Lowest level of a polyomino of 15 squares with free and hard walls

· · · A B C · ·
D E F G H I J K
· L M N O · · ·

In the union of these 15 unit squares, a particle has the energy ∫|∇ψ|² + ∮αψ², so that ∂ψ/∂n + αψ = 0 on the boundary. Here α = ∞ (hard, ψ = 0) along the bottom of LMNO and the right of O; and α = 0 (free, or Neumann) on every other wall. Bound the lowest eigenvalue λ, in the continuum. How does λ respond to a change of one wall?

Bounds are rounded outwards (lower ones down, upper ones up). Gaps come from the printed bounds.

Along a straight run of squares, the energy per unit probability is at least the lowest level of an interval with the same length and end coefficients.

direction | runs | length | α at the ends | level ≥
along x | ABC | 3 | 0, 0 | 0
along x | DEFGHIJK | 8 | 0, 0 | 0
along x | LMNO | 4 | 0, ∞ | 0.154
along y | AGN, BHO | 3 | 0, ∞ | 0.274
along y | CI | 2 | 0, 0 | 0
along y | D, J, K | 1 | 0, 0 | 0
along y | EL, FM | 2 | 0, ∞ | 0.616

No square's two runs are cheaper than C's, so slicing gives only λ ≥ 0.

From above, try a piecewise bilinear ψ with these corner values:

 ·  ·  ·  6  6  8  9  ·  ·
 2  2  2  4  5  7 11 18 20
 2  2  2  2  2  0 12 18 20
 ·  0  0  0  0  0  ·  ·  ·

Summed over A to O, ∫|∇ψ|² = (16 + 30 + 48 + 0 + 0 + 16 + 40 + 166 + 502 + 256 + 24 + 24 + 24 + 24 + 16)/6 = 593/3 and ∫ψ² = (1000 + 1536 + 2778 + 144 + 144 + 232 + 400 + 520 + 2260 + 7960 + 13008 + 48 + 48 + 48 + 16)/36 = 15071/18. So λ ≤ 3558/15071 ≤ 0.2361.

Hersch's method gives each shared edge its own number p, and adds p∫ψ² over that edge to the energy on one side and −p∫ψ² on the other, which changes nothing in total. Each square then separates into intervals with these Robin coefficients at their ends (α at walls), and λ is at least the lowest square's level. The table gives each interval's two coefficients and its ground state, with rounded constants and coordinates measured within the square, and adds up the exact levels, each rounded down.

square | x ends: ground state | y ends: ground state | level ≥
A | (0, −0.27): cosh(0.544x) | (0.52, 0): cos(0.664(1−y)) | −0.297 + 0.441 = 0.144
B | (0.27, −0.24): sinh(0.186x + 0.84) | (0.19, 0): cos(0.423(1−y)) | −0.035 + 0.178 = 0.143
C | (0.24, 0): cos(0.471(1−x)) | (−0.08, 0): cosh(0.287(1−y)) | 0.221 − 0.083 = 0.138
D | (0, 0.15): cos(0.378x) | (0, 0): 1 | 0.142
E | (−0.15, −0.32): cosh(0.705x − 0.22) | (0.82, 0): cos(0.799(1−y)) | −0.498 + 0.637 = 0.139
F | (0.32, −0.61): cosh(0.732x + 0.47) | (0.89, 0): cos(0.824(1−y)) | −0.536 + 0.678 = 0.142
G | (0.61, −0.2): cos(0.503x − 0.88) | (0.84, −0.52): sinh(0.325y + 0.41) | 0.252 − 0.106 = 0.146
H | (0.2, −0.66): cosh(0.833x + 0.24) | (1.89, −0.19): sin(0.915y + 0.45) | −0.694 + 0.837 = 0.143
I | (0.66, −0.35): sin(0.268x + 0.39) | (0, 0.08): cos(0.279y) | 0.071 + 0.077 = 0.148
J | (0.35, −0.15): cos(0.372x − 0.76) | (0, 0): 1 | 0.138
K | (0.15, 0): cos(0.378(1−x)) | (0, 0): 1 | 0.142
L | (0, −0.33): cosh(0.608x) | (∞, −0.82): sin(0.722y) | −0.370 + 0.520 = 0.150
M | (0.33, −0.37): cosh(0.405x + 1.1) | (∞, −0.89): sin(0.568y) | −0.165 + 0.322 = 0.157
N | (0.37, −0.49): cosh(0.560x + 0.79) | (∞, −0.84): sin(0.682y) | −0.314 + 0.464 = 0.150
O | (0.49, ∞): sin(1.83(1−x)) | (∞, −1.89): sinh(1.79y) | 3.356 − 3.193 = 0.163

Hence λ ≥ 0.138, set by C and J. Subdividing tightens this. Each row below uses the optimal p on its grid for the lower bound, and Rayleigh–Ritz with piecewise biquadratic functions for the upper one. Graded parts grow as 1:3:5:… from both ends.

parts per side | numbers p | functions | lower | upper | gap/upper | time
1 | 19 | 72 | 0.142 | 0.202 | 30% | 10 ms
2 equal | 98 | 264 | 0.154 | 0.193 | 20% | 20 ms
4 graded | 436 | 1008 | 0.167 | 0.185 | 9.7% | 60 ms
8 graded | 1832 | 3936 | 0.1738 | 0.1815 | 4.2% | 0.2 s
16 graded | 7504 | 15552 | 0.1770 | 0.1802 | 1.8% | 1.2 s

With a single wall changed, the same two methods give these enclosures of λ, for seven of the twelve walls.

wall | α | lower | upper
right of O | ∞ → 0 | 0.1352 | 0.1354
bottom of LMNO | ∞ → 0 | 0.0856 | 0.0883
left of L | 0 → ∞ | 0.1777 | 0.1825
right of K | 0 → ∞ | 0.3384 | 0.3444
left of D | 0 → ∞ | 0.1777 | 0.1823
right of C | 0 → ∞ | 0.342 | 0.356
top of ABC | 0 → ∞ | 0.2823 | 0.2846